Casimir inequalities for a spin-(1, ½, ½, ½) Heisenberg strip with four sites, two squares and three pentagons per cell

Each cell n ∈ ℤ has spins aₙ, bₙ, cₙ and dₙ of lengths 1, ½, ½ and ½ (ħ = 1), and

H = Σₙ [aₙ·cₙ + cₙ·aₙ₊₁ + aₙ·dₙ + bₙ·aₙ₊₁ + bₙ·dₙ + cₙ·bₙ₊₁ + dₙ·cₙ₊₁].

Bound the ground-state energy per cell, e, in exact rationals by adding angular momenta.

Bounds and percentage ranges are rounded outwards (lower ends down, upper ends up), but a fraction's decimal after ≈ is rounded to the nearest. The gap and percentages come from the printed bounds.

Averaged over n, let x = ⟨aₙ·cₙ + cₙ·aₙ₊₁⟩/2, y = ⟨aₙ·dₙ + bₙ·aₙ₊₁⟩/2, z = ⟨bₙ·dₙ⟩ and u = ⟨cₙ·bₙ₊₁ + dₙ·cₙ₊₁⟩/2, so that e = 2x + 2y + z + 2u. A block here is two groups of spins, with one coupling inside each and one between them. The pairs in a group of total length A add up to [A(A + 1) − Σs(s + 1)]/2, and groups of lengths A ≥ B have a scalar product in [−B(A + 1), AB]. A block's lowest level, averaged over its images under the lattice's symmetries, is a linear inequality on the means, and a linear program combines these.

Single bonds give x ≥ −1, y ≥ −1, z ≥ −3/4 and u ≥ −3/4, so e ≥ −2 − 2 − 3/4 − 3/2 = −25/4 = −6.25.

Blocks of three spins:
- c₁·(a₁ + a₂) ≥ −½×(2 + 1), so x ≥ −3/4 (the last optimum had −1).
- d₁·(a₁ + b₁) ≥ −½×(3/2 + 1), so y + z ≥ −5/4 (was −7/4).
- d₁·(a₁ + c₂) ≥ −½×(3/2 + 1), so y + u ≥ −5/4 (was −7/4).
- c₂·(d₁ + b₃) ≥ −½×(1 + 1), so u ≥ −1/2 (was −3/4).
Then e = 2x + (y + z) + (y + u) + u ≥ −3/2 − 5/4 − 5/4 − 1/2 = −9/2 = −4.5. An optimal point is x = −3/4, y = −3/4, z = −1/2, u = −1/2.

Blocks of four spins:
- a₂·(b₁ + c₁ + d₂) ≥ −1×(3/2 + 1), so x + 2y ≥ −5/2.
- c₁·(a₁ + a₂ + b₂) ≥ −½×(5/2 + 1), so 2x + u ≥ −7/4 (was −2).
- d₁·(a₁ + b₁ + c₂) ≥ −½×(2 + 1), so y + z + u ≥ −3/2 (was −7/4).
Then e = (2/5)(x + 2y) + (4/5)(2x + u) + (y + z + u) + (1/5)(y + u) ≥ −1 − 7/5 − 3/2 − 1/4 = −83/20 = −4.15. An optimal point is x = −7/10, y = −9/10, z = −1/4, u = −7/20.

Blocks of five spins:
- a₂·(b₁ + c₁ + c₂ + d₂) ≥ −1×(2 + 1), so x + y ≥ −3/2 (was −8/5).
- c₂·(d₁ + a₂ + a₃ + b₃) ≥ −½×(3 + 1), so x + u ≥ −1 (was −21/20).
Then e = (x + y) + (x + u) + (y + z + u) ≥ −3/2 − 1 − 3/2 = −4. An optimal point is x = −5/8, y = −7/8, z = −1/4, u = −3/8. Such blocks of six gain nothing in x, y, z and u alone.

Bring in the uncoupled p = ⟨bₙ·cₙ + cₙ·dₙ⟩/2, q = ⟨cₙ·cₙ₊₁⟩, r = ⟨bₙ·cₙ₊₁ + cₙ·dₙ₊₁⟩/2 and t = ⟨bₙ·dₙ₊₁⟩, which must cancel in the end:
- With b₁ + c₁ + c₂ + d₂ of length 0, 1 or 2, 2 a₂·(b₁ + c₁ + c₂ + d₂) + b₁·c₁ + b₁·c₂ + b₁·d₂ + c₁·c₂ + c₁·d₂ + c₂·d₂ is at least 0 − 3/2 = −3/2, −4 − 1/2 = −9/2 or −6 + 3/2 = −9/2, so 4x + 4y + 2p + q + 2r + t ≥ −9/2.
- With b₁ + d₁ of length 0 or 1, −2 c₁·(b₁ + d₁) + b₁·d₁ is at least 0 − 3/4 = −3/4 or −1 + 1/4 = −3/4, so z − 4p ≥ −3/4.
- With d₁ + c₂ of length 0 or 1, −2 c₁·(d₁ + c₂) + d₁·c₂ is at least 0 − 3/4 = −3/4 or −1 + 1/4 = −3/4, so u − 2p − 2q ≥ −3/4.
- With b₁ + c₁ of length 0 or 1, −2 d₂·(b₁ + c₁) + b₁·c₁ is at least 0 − 3/4 = −3/4 or −1 + 1/4 = −3/4, so p − 2r − 2t ≥ −3/4.
- b₁·c₂ ≤ ½×½, so r ≤ 1/4.
Then e = (4/15)(4x + 4y + 2p + q + 2r + t) + (14/15)(x + u) + (9/10)(y + z + u) + (1/30)(y + u) + (1/10)(z − 4p) + (2/15)(u − 2p − 2q) + (2/15)(p − 2r − 2t) − (4/15)r ≥ −6/5 − 14/15 − 27/20 − 1/24 − 3/40 − 1/10 − 1/10 − 1/15 = −58/15 ≈ −3.8667. An optimal point is x = −67/120, y = −97/120, z = −1/4, u = −53/120, p = 1/8, q = 7/240, r = 1/4, t = 3/16.

All two-group blocks of up to six among seven consecutive spins (ordered a₁, b₁, c₁, d₁, a₂, …), with 15 unknowns, give e ≥ −3.6305 from 14 inequalities, a separate certificate that is not printed. The uncoupled p, q, r and t were picked with hindsight, by trying subsets of the means in this program's certificate.

From above, take products of blocks in which two groups at full length are coupled to their least total spin. The projection theorem gives the moments, and a bond between blocks has their product. Periods of 1 and 2 cells were searched.
- Single spins, repeated every cell: point a₁, b₁ up and c₁, d₁ down. Then x = −1/2, y = (−1/2 + 1/2)/2 = 0, z = −1/4 and u = (−1/4 + 1/4)/2 = 0, so e ≤ −5/4 = −1.25.
- Pairs, repeated every two cells: couple a₁ with d₁ to total spin ½, pointing up, so that ⟨a₁·d₁⟩ = −1, ⟨aᶻ₁⟩ = 2/3 and ⟨dᶻ₁⟩ = −1/6; likewise a₂ with b₁, pointing up; couple b₂ with d₂ to a singlet, so that ⟨b₂·d₂⟩ = −3/4; point c₁, c₂ down. Then x = −1/3, y = (−2×1 + 2×0)/4 = −1/2, z = (1/36 − 3/4)/2 = −13/36 and u = (2×0 + 2×1/12)/4 = 1/24, so e ≤ −35/18 ≈ −1.9444.
- Up to four spins, repeated every two cells: couple a₂ + b₂ (spin 3/2) with c₁ + d₂ (spin 1) to total spin ½, pointing down, so that, for example, ⟨c₁·a₂⟩ = −5/6, ⟨c₁·b₂⟩ = −5/12, ⟨aᶻ₂⟩ = −5/9, ⟨bᶻ₂⟩ = −5/18 and ⟨cᶻ₁⟩ = 1/6; likewise a₃ + b₃ with c₂ + d₃, pointing up. Then x = (2×5/54 − 2×5/6)/4 = −10/27, y = (−2×5/6 − 2×25/162)/4 = −40/81, z = −5/12 and u = (−2×5/12 + 2×1/36)/4 = −7/36, so e ≤ −821/324 ≈ −2.5340.

Numerically, locally translation-invariant density matrices on 10 spins certify e ≥ −3.424 (1 s for the best cluster tried), and a matrix-product state of bond dimension 32 certifies e ≤ −3.213 (1 s). The gap between the rational bounds −3.6305 (from all two-group blocks) and −821/324 is 1.097, about 34% of |e| ≈ 3.213. By the numerical bounds, the rational lower bound's own error is 18 to 39% of that gap.

The matrix-product state has x = −0.4813, y = −0.7198, z = −0.2740, u = −0.2688, p = 0.0829, q = 0.0153, r = 0.1894 and t = 0.1568 (uncertified). Its excess over −58/15, which includes its own error, is the sum of each inequality's slack times its multiplier:

inequality | slack | multiplier | product
4x + 4y + 2p + q + 2r + t ≥ −9/2 | 0.4123 | 4/15 | 0.1099
x + u ≥ −1 | 0.2499 | 14/15 | 0.2332
y + z + u ≥ −3/2 | 0.2374 | 9/10 | 0.2137
y + u ≥ −5/4 | 0.2614 | 1/30 | 0.0087
z − 4p ≥ −3/4 | 0.1444 | 1/10 | 0.0144
u − 2p − 2q ≥ −3/4 | 0.2848 | 2/15 | 0.0380
p − 2r − 2t ≥ −3/4 | 0.1405 | 2/15 | 0.0187
r ≤ 1/4 | 0.0606 | 4/15 | 0.0162

These products, from the rounded means, add up to 0.6528.

With coupling J on the u bonds, e = 2x + 2y + z + 2Ju. Leaving out the uncoupled pairs, the inequalities above give:

J | optimal x, y, z, u | e ≥
0 to 1 | −3/4, −3/4, −1/2, −1/4 | −7/2 − (1/2)J
1 to 2 | −5/8, −7/8, −1/4, −3/8 | −13/4 − (3/4)J
2 to 4 | −1/2, −3/4, −1/4, −1/2 | −11/4 − J